Ground-state bootstrap of a Kerr oscillator with one- and two-photon driving

A bosonic mode a has, with no cut-off on the number of quanta,
  H = a†²a² + a†a − 0.5(a† + a) + 2(a†² + a²).
Bound its lowest eigenvalue E₀ on both sides.

Bounds, including derived ones, are rounded outwards (lower ones down, upper ones up). Widths and growth factors come from the printed numbers, and keep two significant digits.

Means are taken in a ground state, averaged over complex conjugation, so they are real. The equation of motion is
  [a, H] = 2a†a² + 4a† + a − 0.5
For y(m, n) = ⟨a†ᵐaⁿ⟩, stationarity is the recursion
  2(m − n) y(m + 1, n + 1) − 4n y(m + 1, n − 1) + (m − n)(m + n) y(m, n) + 4m y(m − 1, n + 1) + 0.5n y(m, n − 1) − 0.5m y(m − 1, n) − 2n(n − 1) y(m, n − 2) + 2m(m − 1) y(m − 2, n) = 0
Some of its first cases, as ⟨[O, H]⟩ = 0, are
  O = a: 2⟨a†a²⟩ + 5⟨a⟩ − 0.5 = 0
  O = a²: 4⟨a†a³⟩ + 4⟨a²⟩ + 8⟨a†a⟩ − ⟨a⟩ + 4 = 0
  O = a†a²: 2⟨a†²a³⟩ − 4⟨a³⟩ + 11⟨a†a²⟩ + 0.5⟨a²⟩ − ⟨a†a⟩ + 4⟨a⟩ = 0
  O = a³: 6⟨a†a⁴⟩ + 9⟨a³⟩ + 12⟨a†a²⟩ − 1.5⟨a²⟩ + 12⟨a⟩ = 0
No operator lowers the ground energy, so ⟨O†[H, O]⟩ ≥ 0:
  O = a: −2⟨a†²a²⟩ − 4⟨a²⟩ − ⟨a†a⟩ + 0.5⟨a⟩ ≥ 0
  O = a†: 2⟨a†²a²⟩ + 4⟨a²⟩ + 5⟨a†a⟩ − 0.5⟨a⟩ + 1 ≥ 0
  O = a†a: −8⟨a²⟩ + 0.5⟨a⟩ ≥ 0
  O = a²: −4⟨a†³a³⟩ − 8⟨a†a³⟩ − 4⟨a†²a²⟩ + ⟨a†a²⟩ − 4⟨a²⟩ ≥ 0
  O = a†²: 4⟨a†³a³⟩ + 8⟨a†a³⟩ + 28⟨a†²a²⟩ − ⟨a†a²⟩ + 20⟨a²⟩ + 40⟨a†a⟩ − 2⟨a⟩ + 8 ≥ 0

For a short certificate, H equals −2.76 + v†Gv, where the positive pivots of G's Gaussian elimination show that it is a sum of squares:
  v = (a², a†a, a, a†, 1), G = [0.991343, 0, −0.1183, 0, 1.515; 0, 0.008657, 0.06868, 0.04962, −0.02377; −0.1183, 0.06868, 0.686983, 0.485, −0.3949; 0, 0.04962, 0.485, 0.3519, −0.15472; 1.515, −0.02377, −0.3949, −0.15472, 2.4081], pivots ≈ 0.99, 0.0087, 0.13, 0.0023, 0.022
So E₀ ≥ −2.76.

By themselves, squares O†O with O above degree 2 add nothing, since their leading terms can't cancel. They count in the rows that impose both ⟨O†O⟩ ≥ 0 and ⟨O†[H, O]⟩ ≥ 0. The table has the least and greatest ⟨H⟩ that the constraints allow, for all O up to a degree, from exactly checked semidefinite duals. The width between them is relative to 0.222, the best upper bound's gain over the best coherent state, whose energy is about −2.281.

constraints | free moments | lower | upper | width | seconds
squares only | 8 | −2.721 | none | — | 0.02
both, degree 2 | 7 | −2.721 | −1.706 | 4.6 | 0.03
both, degree 3 | 10 | −2.5058 | −2.357 | 0.67 | 0.06
both, degree 4 | 13 | −2.50279383 | −2.430 | 0.33 | 0.09
both, degree 5 | 16 | −2.502792906 | −2.502792905 | 4.5×10⁻⁹ | 0.2

A trial state with 70 oscillator states gives E₀ ≤ −2.502792905. With constraints left out at degree 4, each bound's distance from the opposite end of the best interval, [−2.502792906, −2.502792905], grows by the factor in brackets:

restriction | lower | upper
O above degree 2 only annihilates | −2.591 (×95000) | −2.341 (×2.2)
O above degree 2 has at most one creation operator | −2.50326 (×500) | −2.387 (×1.6)
⟨O†[H, O]⟩ ≥ 0 only to degree 3, stationarity kept | −2.5027952 (×2.5) | −2.424 (×1.1)
⟨O†O⟩ only to degree 3 | −2.50318 (×420) | −2.378 (×1.7)

With ⟨H⟩ at most the trial state's energy, the constraints bound other means, beside uncertified values.

mean of | certified at degree 4 | an optimum with squares only
a†a | [1.17049, 1.17050] | 1.12
a†²a² | [2.02438, 2.02439] | 2.31
a† + a | [0.18956, 0.18957] | 0.20
a†² + a² | [−2.80145, −2.80144] | −3.02

The best coherent state, rounded to a = 0.1 + 1.2i, gives E₀ ≤ −2.267. The ratio ⟨a†²a²⟩/⟨a†a⟩² is in [1.4775, 1.4777], so the quanta are bunched. The variance of a + a† is in [0.5035, 0.5037], below the vacuum's 1.